Matching powers in a factorization for a sextic single well

(a) A particle on the line has H = −d²/dx² + V with V = x⁶ + 2x⁴ − 6x³ − 2x² − 6x (ħ²/2m = 1). E₀ is its lowest energy. Choose the factorization so as to cancel as much of V as possible. Does it give E₀ exactly?
(b) As in (a), with V = x⁶ + 3x⁴ − 6x³ − 3x²/4 − 9x.
(c) As in (a), with V = x⁶ + 6x⁴ − 6x³ + 6x² − 18x.

Bounds are rounded outwards (lower ones down, upper ones up). Percentages come from the rounded numbers as printed.

(a) For real W(x), integrating ‖ψ′ + Wψ‖² by parts gives H = A†A + U, with A = d/dx + W and U = V + W′ − W². As A†A ≥ 0, E₀ ≥ inf U, and a number lies under U if the difference can be written with no negative term. Take W = ax³ + bx² + kx + s, and cancel the coefficients in U of
  x⁶: 1 − a² = 0, take a = 1
  x⁵: −2ab = −2b = 0, so b = 0
  x⁴: −2ak − b² + 2 = 2 − 2k = 0, so k = 1
  x³: −2as − 2bk − 6 = −2s − 6 = 0, so s = −3

With W = x³ + x − 3,
  W′ = 3x² + 1 and W² = x⁶ + 2x⁴ − 6x³ + x² − 6x + 9
  U = −8
is constant. A annihilates χ = exp(−∫W), and χ = e^(−x⁴/4 − x²/2 + 3x) has finite energy. So E₀ = −8 exactly.

For comparison: take ψ = φ = e^(−3(x − 7/6)²), so that ψ′/φ = 7 − 6x. Averaging over the normalized φ², x is Gaussian with mean 7/6 and variance 1/12, so ⟨x⟩ = 7/6, ⟨x²⟩ = 13/9, ⟨x³⟩ = 203/108, ⟨x⁴⟩ = 1655/648 and ⟨x⁶⟩ = 30743/5832. Then
  kinetic = ⟨36x² − 84x + 49⟩ = 52 − 98 + 49 = 3
  potential = ⟨x⁶ + 2x⁴ − 6x³ − 2x² − 6x⟩ = 30743/5832 + 1655/324 − 203/18 − 26/9 − 7 = −62911/5832
and E₀ ≤ 3 − 62911/5832 = −45415/5832 < −7.787. That is too high by 3.6% of the zero-point energy (5.84).

(b) Take W = ax³ + bx² + kx + s, and cancel the coefficients in U of
  x⁶: 1 − a² = 0, take a = 1
  x⁵: −2ab = −2b = 0, so b = 0
  x⁴: −2ak − b² + 3 = 3 − 2k = 0, so k = 3/2
  x³: −2as − 2bk − 6 = −2s − 6 = 0, so s = −3

With W = x³ + 3x/2 − 3,
  W′ = 3x² + 3/2 and W² = x⁶ + 3x⁴ − 6x³ + 9x²/4 − 9x + 9
  U = −15/2
is constant. A annihilates χ = exp(−∫W), and χ = e^(−x⁴/4 − 3x²/4 + 3x) has finite energy. So E₀ = −15/2 exactly.

For comparison: take ψ = φ = e^(−5(x − 1)²/2), so that ψ′/φ = 5 − 5x. Averaging over the normalized φ², x is Gaussian with mean 1 and variance 1/10, so ⟨x⟩ = 1, ⟨x²⟩ = 11/10, ⟨x³⟩ = 13/10, ⟨x⁴⟩ = 163/100 and ⟨x⁶⟩ = 593/200. Then
  kinetic = ⟨25x² − 50x + 25⟩ = 55/2 − 50 + 25 = 5/2
  potential = ⟨x⁶ + 3x⁴ − 6x³ − 3x²/4 − 9x⟩ = 593/200 + 489/100 − 39/5 − 33/40 − 9 = −977/100
and E₀ ≤ 5/2 − 977/100 = −727/100 = −7.27. That is too high by 4.1% of the zero-point energy (5.55).

(c) Take W = ax³ + bx² + kx + s, and cancel the coefficients in U of
  x⁶: 1 − a² = 0, take a = 1
  x⁵: −2ab = −2b = 0, so b = 0
  x⁴: −2ak − b² + 6 = 6 − 2k = 0, so k = 3
  x³: −2as − 2bk − 6 = −2s − 6 = 0, so s = −3

With W = x³ + 3x − 3,
  W′ = 3x² + 3 and W² = x⁶ + 6x⁴ − 6x³ + 9x² − 18x + 9
  U = −6
is constant. A annihilates χ = exp(−∫W), and χ = e^(−x⁴/4 − 3x²/2 + 3x) has finite energy. So E₀ = −6 exactly.

For comparison: take ψ = (1 − x/2)φ with φ = e^(−9(x − 1)²/4), so that ψ′/φ = 9x²/4 − 27x/4 + 4. Averaging over the normalized φ², x is Gaussian with mean 1 and variance 1/9, so ⟨x⟩ = 1, ⟨x²⟩ = 10/9, ⟨x³⟩ = 4/3, ⟨x⁴⟩ = 46/27, ⟨x⁵⟩ = 62/27, ⟨x⁶⟩ = 788/243, ⟨x⁷⟩ = 1160/243 and ⟨x⁸⟩ = 15956/2187. Then
  norm = ⟨x²/4 − x + 1⟩ = 5/18 − 1 + 1 = 5/18
  kinetic = ⟨81x⁴/16 − 243x³/8 + 1017x²/16 − 54x + 16⟩ = 69/8 − 81/2 + 565/8 − 54 + 16 = 3/4
  potential = ⟨x⁸/4 − x⁷ + 5x⁶/2 − 15x⁵/2 + 27x⁴/2 − 33x³/2 + 24x² − 18x⟩ = 3989/2187 − 1160/243 + 1970/243 − 155/9 + 23 − 22 + 80/3 − 18 = −5245/2187
and E₀ ≤ (3/4 − 5245/2187)/(5/18) = −14419/2430 < −5.933. That is too high by 1.3% of the zero-point energy (5.25).